Freezing one spin at a time: a lower bound for uracil in the Hubbard model

The molecule is C₄H₄N₂O₂, with the SMILES O=C1C=CNC(=O)N1. Its eight heavy atoms, numbered in that order, have one π orbital each, and the eight bonds are 1–2–…–7, 2–8 and 6–8. The Hamiltonian is H = −t Σ hᵢⱼ + Σ εᵢnᵢ + U Σ nᵢ↑nᵢ↓, where hᵢⱼ = Σσ (c†ᵢσ cⱼσ + h.c.) hops along a bond. Here t = 1 and U = 1, so energies are in units of t. The site energy εᵢ is −1 on oxygens 1 and 7, −2 on nitrogens 5 and 8, and 0 elsewhere.

We bound E₀, the lowest energy of this finite lattice model with 10 π electrons, from below using only 8×8 matrices.

Bounds are rounded outwards (lower ones down, upper ones up), unless marked “about”. Gaps and percentages come from the printed numbers.

The Hückel levels are −3.174, −2.477, −1.738, −1.239, −0.808, 0.647, 1.023 and 1.766, so 10 free electrons close a shell below a gap of 1.455. Minimizing the one-body part and the interaction separately gives about −16.87. From above, the best determinant found gives −15.3652 and a Lanczos vector of spin 0 over 3136 determinants gives E₀ ≤ −15.4459, a correlation energy of 0.0807.

Every multiplet has a state with five electrons of each spin. Write H = H↑ + H↓, where H↑ has the up spins' one-body terms and half of the interaction. The down electrons don't move in H↑ (a Falicov–Kimball model), so its minimum is found by freezing them on five atoms, raising those by 0.5, and filling the lowest five levels. H↓ has the same minimum. There are 56 patterns, and all were bounded in interval arithmetic in <0.01 s. These are the lowest eight and the highest two. A bond is cut if just one of its ends holds a frozen electron.

frozen on | equivalent patterns | bonds cut | moving electrons there | energy ≥
{2, 3, 4, 6, 7} | 1 | 5 | 2.34 | −8.2432
{1, 2, 3, 4, 6} | 1 | 5 | 2.35 | −8.2411
{2, 3, 4, 5, 6} | 1 | 4 | 2.35 | −8.2374
{2, 3, 4, 6, 8} | 1 | 4 | 2.35 | −8.2350
{1, 2, 4, 6, 7} | 1 | 6 | 2.56 | −8.1184
{2, 4, 5, 6, 7} | 1 | 5 | 2.57 | −8.1128
{1, 2, 4, 5, 6} | 1 | 5 | 2.58 | −8.1109
{2, 4, 6, 7, 8} | 1 | 5 | 2.58 | −8.1083
{1, 2, 5, 7, 8} | 1 | 5 | 3.63 | −7.5889
{1, 3, 5, 7, 8} | 1 | 8 | 3.73 | −7.5093

With {2, 3, 4, 6, 7} frozen, the filled levels are −3.016, −2.398, −1.490, −0.895 and −0.444, and the next is 1.053. Before rounding, the filled levels add up to the table's first energy, so E₀ ≥ 2×(−8.2432) = −16.4864. That closes 27% of the distance from −16.87 to the upper bound and leaves 1289% of the correlation energy.

Nothing yet makes the frozen and the moving electrons share one density, as the two spins do at Sᶻ = 0 in any multiplet. Adding Σ wᵢ(nᵢ↑ − nᵢ↓) to H↑ and subtracting it from H↓ leaves H unchanged, and keeps the halves mirror images. A moving electron now pays wᵢ and a frozen one −wᵢ. The table gives densities per spin and atom for the pattern above, each rounded on its own, and tuned values of w, with w₁ = 0.

atom | frozen | moving | trial state | w
1 | 0 | 0.88 | 0.79 | 0
2 | 1 | 0.31 | 0.40 | −0.23
3 | 1 | 0.56 | 0.54 | −0.16
4 | 1 | 0.35 | 0.42 | −0.23
5 | 0 | 0.89 | 0.84 | 0.01
6 | 1 | 0.29 | 0.37 | −0.24
7 | 1 | 0.83 | 0.80 | 0
8 | 0 | 0.89 | 0.85 | 0.01

lowest patterns now | bonds cut | filled levels' sum ≥ | Σw over the pattern | energy ≥
{1, 3, 5, 7, 8} | 8 | −7.8734 | −0.14 | −7.7334
{1, 4, 5, 7, 8} | 6 | −7.9427 | −0.21 | −7.7327
{1, 4, 5, 6, 7} | 3 | −8.1912 | −0.46 | −7.7312
{1, 3, 5, 6, 8} | 6 | −8.1097 | −0.38 | −7.7297
{1, 4, 5, 6, 8} | 4 | −8.1789 | −0.45 | −7.7289
{1, 2, 4, 5, 7} | 5 | −8.1782 | −0.45 | −7.7282

So E₀ ≥ 2×(−7.7334) = −15.4668, and the gap shrinks by 98%, to 26% of the correlation energy. For other electron numbers N the same steps give:

U | N | a lowest pattern at w = 0 | bonds cut | E₀ ≥ | with tuned w | E₀ ≤ (determinant)
1 | 8 | {2, 3, 4, 6} | 6 | −16.380 | −15.062 | −14.857
1 | 12 | {2, 3, 4, 5, 6, 7} | 3 | −13.462 | −12.950 | −12.794